Bound states of a network with five attractive vertices and four leads

The wires are AB, AC, AD, BE, DF, DI, FG, FI, GH of length 1. Half-infinite leads start at A, H and I (two of them). A continuous ψ has the energy ∫ψ′² + Σαψ(vertex)², with α = −2 at C and E; α = −1 at B, D and H; α = 0 at F; α = 1 at A, G and I. Count the levels λ = −κ² below the continuum, and bound them.

Bounds on λ and κ are rounded outwards (lower ones down, upper ones up), and for the supersolution κ coth κℓ is rounded down and κ/sinh κℓ up. Percentages and factors come from the printed bounds, and are rounded up.

For given vertex values, named after the vertices, the least energy is approached with ψ linear on the wires and nearly constant on the leads:

4A² + B² − C² + 2D² − E² + 3F² + 3G² + 3I² − 2AB − 2AC − 2AD − 2BE − 2DF − 2DI − 2FG − 2FI − 2GH
= −(C + A)² − (E + B)² + 2(B − A/2)² + (9/2)(A − 2D/9)² + (16/9)(D − 9F/16 − 9I/16)² + (39/16)(I − 25F/39)² + (56/39)(F − 39G/56)² + (129/56)(G − 56H/129)² − (56/129)H².

With three negative squares, there are exactly three negative levels.

Cutting every wire at its midpoint lowers all levels, and forcing ψ = 0 at a vertex's neighbours raises the lowest. Either way, each attractive vertex is left at the centre of a star, whose κ solves one equation.

vertex | cut star | pinned star
B | κ[2 tanh(κ/2)] = 1, κ ≤ 1.044 | unbound: Σ1/ℓ = 2 ≥ 1
C, E | κ[tanh(κ/2)] = 2, κ ≤ 2.4 | κ[coth(κ)] = 2, κ ≥ 1.91
D | κ[3 tanh(κ/2)] = 1, κ ≤ 0.84 | unbound: Σ1/ℓ = 3 ≥ 1
H | κ[1 + tanh(κ/2)] = 1, κ ≤ 0.739 | unbound: Σ1/ℓ = 1 ≥ 1

So −5.76 ≤ λ₁ ≤ −3.64.

For given vertex values, the least energy plus κ²∫ψ² is a quadratic form. Its matrix Q has the diagonal α + κ×(leads) + Σκ coth κℓ and the off-diagonals −κ/sinh κℓ. At κ = 2.03, (κ coth κℓ, κ/sinh κℓ) is (2.101, 0.543) for ℓ = 1. Rounded down and applied to (1, 4, 6, 1, 22, 1, 1, 1, 1), Q gives

A: 9.333×1 − 0.543×(4 + 6 + 1) = 3.36
B: 3.202×4 − 0.543×(1 + 22) = 0.319
C: 0.101×6 − 0.543×1 = 0.063
D: 5.303×1 − 0.543×(1 + 1 + 1) = 3.674
E: 0.101×22 − 0.543×4 = 0.05
F: 6.303×1 − 0.543×(1 + 1 + 1) = 4.674
G: 5.202×1 − 0.543×(1 + 1) = 4.116
H: 3.131×1 − 0.543×1 = 2.588
I: 9.262×1 − 0.543×(1 + 1) = 8.176

Such a positive vector with no negative row (a supersolution) makes Q positive semidefinite, so λ₁ ≥ −4.1209. In general Q has one negative pivot for each level below −κ². Take the pivots from A to I.

At κ = 2.023 they are 9.31, 3.16, 0.063, 5.24, 0.00061, 6.23, 5.14, 3.06, 9.12, and at 2.022 the negative one is E's −0.00044, so −4.0926 ≤ λ₁ ≤ −4.0884.
At κ = 1.956 they are 9.06, 3.04, 0.00027, 0.353, −2.39, 6.02, 5.02, 2.93, 8.83, and at 1.955 the negative ones are C's −0.00066 and E's −0.022, so −3.8260 ≤ λ₂ ≤ −3.8220.
At κ = 0.337 they are 4.45, 0.859, −1.23, 1.90, −2.05, 2.61, 2.71, 0.019, 0.112, and at 0.336 the negative ones are C's −1.2, E's −2.1 and I's −0.072, so −0.11357 ≤ λ₃ ≤ −0.11289.

Against those upper bounds, κ² of the deepest cut stars overstates the binding energies by at most 41%, 51% and a factor of 9.7, and the supersolution, with κ set just above the numerical ground state's, overstates the first by at most 0.80%.

With R the inverse of the zero-energy form's matrix, changing one α by −1/Rᵥᵥ makes that form singular, and a level passes through zero.

vertex | α | Rᵥᵥ | the count becomes
A | 1 | 2/7 | 4 for α < −5/2
B | −1 | 4/7 | 4 for α < −11/4
C | −2 | −5/7 | 2 for α ≥ −3/5
D | −1 | 9/7 | 4 for α < −16/9 ≈ −1.78
E | −2 | −3/7 | 2 for α ≥ 1/3
F | 0 | 39/56 | 4 for α < −56/39 ≈ −1.44
G | 1 | 0 | 3 for every α
H | −1 | −129/56 | 2 for α ≥ −73/129 ≈ −0.566
I | 1 | 39/56 | 4 for α < −17/39 ≈ −0.436